A waveguide of width 5 with two bulges

x | 0 | 4 | 10 | 12 | 14 | 20 | 24 | 26
ceiling | 5 | 4 | 7 | 10 | 7 | 5 | 6 | 5
floor | 0 | 0 | 0 | 0 | 0 | 0 | 0 | 0

Two hard walls run straight between these heights, and level beyond them. Bound the eigenvalues λₙ of −∇² below the continuum.

Bounds are rounded outwards (lower ones down, upper ones up), and all levels with the potential V are rounded down. Gaps and percentages come from the printed numbers.

The continuum's edge is π²/25 = 0.3947842. A cross-section of width w costs at least V = π²/w², so the lowest level of −f″ + Vf is a lower bound. Trial states f(x) times the local transverse ground state instead see W = V + (π²(a² + ab + b²)/3 + (a − b)²/4)/w², where a and b are the floor's and ceiling's slopes. So every level of −f″ + Wf is an upper bound (Born–Huang).

x | w | a, b | Ww²
0 to 4 | 5 to 4 | 0, −1/4 | 49π²/48 + 1/64 = 10.09
4 to 10 | 4 to 7 | 0, 1/2 | 13π²/12 + 1/16 = 10.75
10 to 12 | 7 to 10 | 0, 3/2 | 7π²/4 + 9/16 = 17.83
12 to 14 | 10 to 7 | 0, −3/2 | 7π²/4 + 9/16 = 17.83
14 to 20 | 7 to 5 | 0, −1/3 | 28π²/27 + 1/36 = 10.26
20 to 24 | 5 to 6 | 0, 1/4 | 49π²/48 + 1/64 = 10.09
24 to 26 | 6 to 5 | 0, −1/2 | 13π²/12 + 1/16 = 10.75

At the energy edge − κ², the solution that decays on the left starts with f′/f = κ. By Sturm, a level lies lower exactly if f has a node or ends with f′/f < −κ. In unit steps, integrate with each step's least V at κ = 0.44, and with its largest W at κ = 0.27. The integration carries unrounded values.

to x | w there | least V | f′/f | largest W | f′/f
1 | 19/4 | 0.395 | 0.440 | 0.447 | 0.310
2 | 9/2 | 0.437 | 0.468 | 0.498 | 0.369
3 | 17/4 | 0.487 | 0.511 | 0.559 | 0.438
4 | 4 | 0.546 | 0.563 | 0.631 | 0.514
5 | 9/2 | 0.487 | 0.544 | 0.672 | 0.567
6 | 5 | 0.395 | 0.480 | 0.531 | 0.498
7 | 11/2 | 0.326 | 0.411 | 0.430 | 0.407
8 | 6 | 0.274 | 0.344 | 0.356 | 0.314
9 | 13/2 | 0.234 | 0.281 | 0.299 | 0.221
10 | 7 | 0.201 | 0.219 | 0.255 | 0.124
11 | 17/2 | 0.137 | 0.125 | 0.364 | 0.147
12 | 10 | 0.099 | 0.017 | 0.247 | 0.061
13 | 17/2 | 0.099 | −0.088 | 0.247 | −0.015
14 | 7 | 0.137 | −0.169 | 0.364 | 0.027
15 | 20/3 | 0.201 | −0.203 | 0.231 | −0.065
16 | 19/3 | 0.222 | −0.228 | 0.256 | −0.142
17 | 6 | 0.246 | −0.237 | 0.285 | −0.209
18 | 17/3 | 0.274 | −0.216 | 0.320 | −0.268
19 | 16/3 | 0.307 | −0.143 | 0.361 | −0.312
20 | 5 | 0.347 | −0.005 | 0.411 | −0.323
21 | 21/4 | 0.358 | 0.145 | 0.404 | −0.356
22 | 11/2 | 0.326 | 0.233 | 0.366 | −0.480
23 | 23/4 | 0.299 | 0.267 | 0.334 | −0.898
24 | 6 | 0.274 | 0.268 | 0.305 | −9.5
25 | 11/2 | 0.274 | 0.269 | 0.356 | node
26 | 5 | 0.326 | 0.309 | 0.430 | –

The first ends above −0.44 with no node, so no level is below 0.2011. The second has a node, so λ₁ ≤ 0.3219. These and finer steps give these levels, where with V only the first is a bound:

step | levels with V | with W
1 | 0.2034, 0.3364, 0.38490 | 0.3205, 0.39150
1/4 | 0.2170, 0.3494, 0.394052 | 0.2957, 0.3779
1/32 | 0.2214, 0.3533 | 0.2890, 0.3737

Cutting off a lead 1.5 widths down with a Robin wall of coefficient κ leaves a tail that costs at least its threshold minus κ². So λₙ is at least the smaller of that and the cut region's n-th level, which finite elements bound by Lehmann–Goerisch. The same functions, with tails that decay at the rate κ, give upper bounds. Binding is the edge minus the upper bound.

n | κ | lower | upper | binding/edge | gap/binding
1 | 0.3844 | 0.246957 | 0.246958 | 37.4% | 0.00068%
2 | 0.1762 | 0.363729 | 0.363731 | 7.87% | 0.0064%

Neumann cuts at x = 0 and 26 leave level 3 at or above 0.4114, so exactly two levels lie below the edge. Of the binding energies of the first two, in steps of 1/32, V gives 117% and 134%, and W gives 72% and 68%.